Does a sum of classical squares stay positive?

(a) On the line, with [x, p] = i, let H be the Weyl-ordered operator with the symbol h = (x²/2 + p²)² + 2(x²)². Prove or refute the claim H ≥ 0, and enclose E₀, the infimum of ⟨H⟩.
(b) As in (a), with h = (x²/2 + p² − 2)² + 2(x²)².

Bounds are rounded outwards (lower ones down, upper ones up). Gaps and percentages come from the rounded numbers as printed.

(a) Expanded, h = 9x⁴/4 + x²p² + p⁴. Weyl ordering turns x²p² into px²p − 1/2. So H = p⁴ + px²p + (9/4)x⁴ − 1/2.

H is real, so take ψ real. Products are reduced by parts: ∫fψψ′ = −½∫f′ψ², ∫fψ′ψ″ = −½∫f′ψ′² and ∫fψψ″ = ∫(½f″ψ² − fψ′²).

The squares
  ‖ψ″ − (1/2)x²ψ + (4/5)ψ‖² = ⟨p⁴ + px²p − (8/5)p² + (1/4)x⁴ − (4/5)x² − 9/25⟩
  2‖x²ψ − (17/40)ψ‖² = ⟨2x⁴ − (17/10)x² + 289/800⟩
  (8/5)‖ψ′ + (5/4)xψ‖² = ⟨(8/5)p² + (5/2)x² − 2⟩
add up to ⟨H − 1199/800⟩, so E₀ ≥ 1199/800 > 1.498.

Mixing xψ′ into the squares does better:
  ‖ψ″ + (3/2)x²ψ + 2xψ′ + ψ‖² = ⟨p⁴ + px²p − 4p² + (9/4)x⁴ − 6x² + 2⟩
  4‖ψ′ + (489/400)xψ‖² = ⟨4p² + (239121/40000)x² − 489/100⟩
  (879/40000)‖xψ‖² = ⟨(879/40000)x²⟩
These add up to ⟨H − 239/100⟩, so E₀ ≥ 239/100 = 2.39.

The state e^(−5x²/8) has ⟨p⁴⟩ = 75/64, ⟨px²p⟩ = 3/4 and ⟨x⁴⟩ = 12/25, so E₀ ≤ 75/64 + 3/4 + 27/25 − 1/2 = 4003/1600 < 2.502.

The state (1 + x²/3)e^(−5x²/6) has ⟨p⁴⟩ = 1475/1476, ⟨px²p⟩ = 131/164 and ⟨x⁴⟩ = 423/820, so E₀ ≤ 1475/1476 + 131/164 + 3807/3280 − 1/2 = 72583/29520 < 2.459.

So 2.390 ≤ E₀ ≤ 2.459, a gap of 2.8% of |E₀|. Numerically (uncertified) E₀ ≈ 2.4393. On the same scale the lower bounds 1.498 and 2.390 miss it by 39% and 2.0%, and the upper bounds 2.502 and 2.459 by 2.6% and 0.81%. The claim holds here. It can fail: the symbol x²p² gives px²p − 1/2, whose infimum is −1/4.

(b) Expanded, h = 9x⁴/4 + x²p² + p⁴ − 2x² − 4p² + 4. So H = p⁴ + px²p − 4p² + (9/4)x⁴ − 2x² + 7/2.

The squares
  ‖ψ″ − (1/2)x²ψ + (101/50)ψ‖² = ⟨p⁴ + px²p − (101/25)p² + (1/4)x⁴ − (101/50)x² + 7701/2500⟩
  2‖x²ψ − (13/100)ψ‖² = ⟨2x⁴ − (13/25)x² + 169/5000⟩
  (1/25)‖ψ′ + (27/8)xψ‖² = ⟨(1/25)p² + (729/1600)x² − 27/200⟩
  (27/320)‖xψ‖² = ⟨(27/320)x²⟩
add up to ⟨H − 651/1250⟩, so E₀ ≥ 651/1250 > 0.520.

Mixing xψ′ into the squares does better:
  ‖ψ″ + (3/2)x²ψ + 2xψ′ + (36/25)ψ‖² = ⟨p⁴ + px²p − (122/25)p² + (9/4)x⁴ − (117/25)x² + 1371/625⟩
  (22/25)‖ψ′ + (153/88)xψ‖² = ⟨(22/25)p² + (23409/8800)x² − 153/100⟩
  (7/352)‖xψ‖² = ⟨(7/352)x²⟩
These add up to ⟨H − 7091/2500⟩, so E₀ ≥ 7091/2500 > 2.836.

The state e^(−3x²/4) has ⟨p⁴⟩ = 27/16, ⟨px²p⟩ = 3/4, ⟨p²⟩ = 3/4, ⟨x⁴⟩ = 1/3 and ⟨x²⟩ = 1/3, so E₀ ≤ 27/16 + 3/4 − 3 + 3/4 − 2/3 + 7/2 = 145/48 < 3.021.

The state (1 − x²/4)e^(−x²/2) has ⟨p⁴⟩ = 131/68, ⟨px²p⟩ = 59/68, ⟨p²⟩ = 29/34, ⟨x⁴⟩ = 19/68 and ⟨x²⟩ = 31/102, so E₀ ≤ 131/68 + 59/68 − 58/17 + 171/272 − 31/51 + 7/2 = 2369/816 < 2.904.

So 2.836 ≤ E₀ ≤ 2.904, a gap of 2.4% of |E₀|. Numerically (uncertified) E₀ ≈ 2.8734. On the same scale the lower bounds 0.520 and 2.836 miss it by 82% and 1.3%, and the upper bounds 3.021 and 2.904 by 5.1% and 1.1%. The claim holds here.